Two spin-½ fermions in a box, in one dimension

Two spin-½ fermions (ħ = m = 1) move in the continuum between hard walls at x = ±8. They have the Gaussian repulsion w(r) = 0.5 exp(−r²). E is the lowest singlet, and E′ the lowest triplet.

Bounds, including those on one-particle levels and Onsager's cost, are rounded outwards (lower ones down, upper ones up). Tabulated gaps come from the printed numbers.

The lowest one-particle levels are:
orbital | free wavenumber | energy | certified at least
1 | (1/16)π | 0.0193 | 0.0192
2 | (1/8)π | 0.0771 | 0.0771
3 | (3/16)π | 0.1735 | 0.1734
4 | (1/4)π | 0.3084 | 0.3084
5 | (5/16)π | 0.4819 | 0.4819
Dropping w gives E ≥ 2 × 0.0192 = 0.0384.

Onsager: w is positive definite, so the two particles with countercharges 0.3 and 0.3 at −2.75 and 2.75 have energy ≥ 0, self-terms included. In place of their repulsion, v gains 0.3w(|x + 2.75|) + 0.3w(|x − 2.75|), at a cost of ½(2 + 0.3² + 0.3²)w(0) + 0.09w(5.5) ≤ 0.546. The new levels give E ≥ 2 × 0.063 − 0.546 = −0.420, worse than dropping w.

A preliminary trial state gives E ≤ 0.09. Bazley's inequality w ≥ P[P(w + c)⁻¹P]⁻¹P − c holds for any projection P and shift c > 0. If P keeps the orbital products with energy under the cutoff 0.09 + c, all others stay at or above 0.09, and a finite matrix gives the bound. For the orbitals (1,1) alone, ⟨w⟩ ≈ 0.082 would become 1/7.892 − 0.1 ≈ 0.027 at c = 0.1. The cutoff 0.19 keeps (1,1), (1,2) and (2,2), where 1/(w + 0.1) ≈ [[7.892, 0, −1.321], [0, 7.242, 0], [−1.321, 0, 8.021]]. From unrounded entries and orbital energies, H becomes [[0.0689, 0, 0.0215], [0, 0.1345, 0], [0.0215, 0, 0.1824]], which gives 0.064. The best trial state's main configurations in the first eight orbitals have these uncertified weights.
orbitals | energy | in that matrix's lowest state | in the best trial state
(1,1) | 2 × 0.0192 = 0.0384 | 0.9677 | 0.8502
(2,2) | 2 × 0.0771 = 0.1542 | 0.0323 | 0.1000
(1,3) | 0.0192 + 0.1734 = 0.1926 | left out | 0.0351
(3,3) | 2 × 0.1734 = 0.3468 | left out | 0.0074
(2,4) | 0.0771 + 0.3084 = 0.3855 | left out | 0.0036
(4,4) | 2 × 0.3084 = 0.6168 | left out | 0.0016
(3,5) | 0.1734 + 0.4819 = 0.6553 | left out | 0.0009
all others | – | under 0.0005 | 0.0012

Rayleigh–Ritz gives upper bounds, and gaps are relative to w's effect, 0.0428.
c | cutoff | states | lower | upper | gap | time
0.1 | 0.19 | 3 | 0.064 | 0.100 | 84% | 40 ms
0.3 | 0.39 | 8 | 0.0760 | 0.0843 | 19% | 50 ms
1 | 1.09 | 21 | 0.0805 | 0.0820 | 3.5% | 50 ms
3 | 3.09 | 61 | 0.08115 | 0.08131 | 0.37% | 50 ms
10 | 10.09 | 203 | 0.0811880 | 0.0811885 | 0.0012% | 0.10 s
At the fixed cutoff 3.09, c = 0.15 gives 0.079421, c = 1.5 gives 0.081022, c = 3 gives 0.081157 and c = 3.3 gives only the omitted states' 3.09 − 3.3 = −0.21. Altogether 0.0811880 ≤ E ≤ 0.0811885. Even without w, the enclosures of the orbital energies would leave a gap of 1.4×10⁻⁷.

The same method encloses the other state.
state | bound without w | main orbitals and weight | lower | upper | minus E
lowest triplet | 0.0963 | (1,2), over 99% | 0.0986245 | 0.0986254 | [0.0174360, 0.0174374]

Other repulsions give:
w | E | E′ − E
0.05 exp(−r²) | [0.04619, 0.04620] | [0.05043, 0.05045]
0.125 exp(−r²) | [0.05572, 0.05573] | [0.04127, 0.04129]
0.25 exp(−r²) | [0.06746, 0.06747] | [0.03010, 0.03012]
0.75 exp(−r²) | [0.08842, 0.08843] | [0.01111, 0.01113]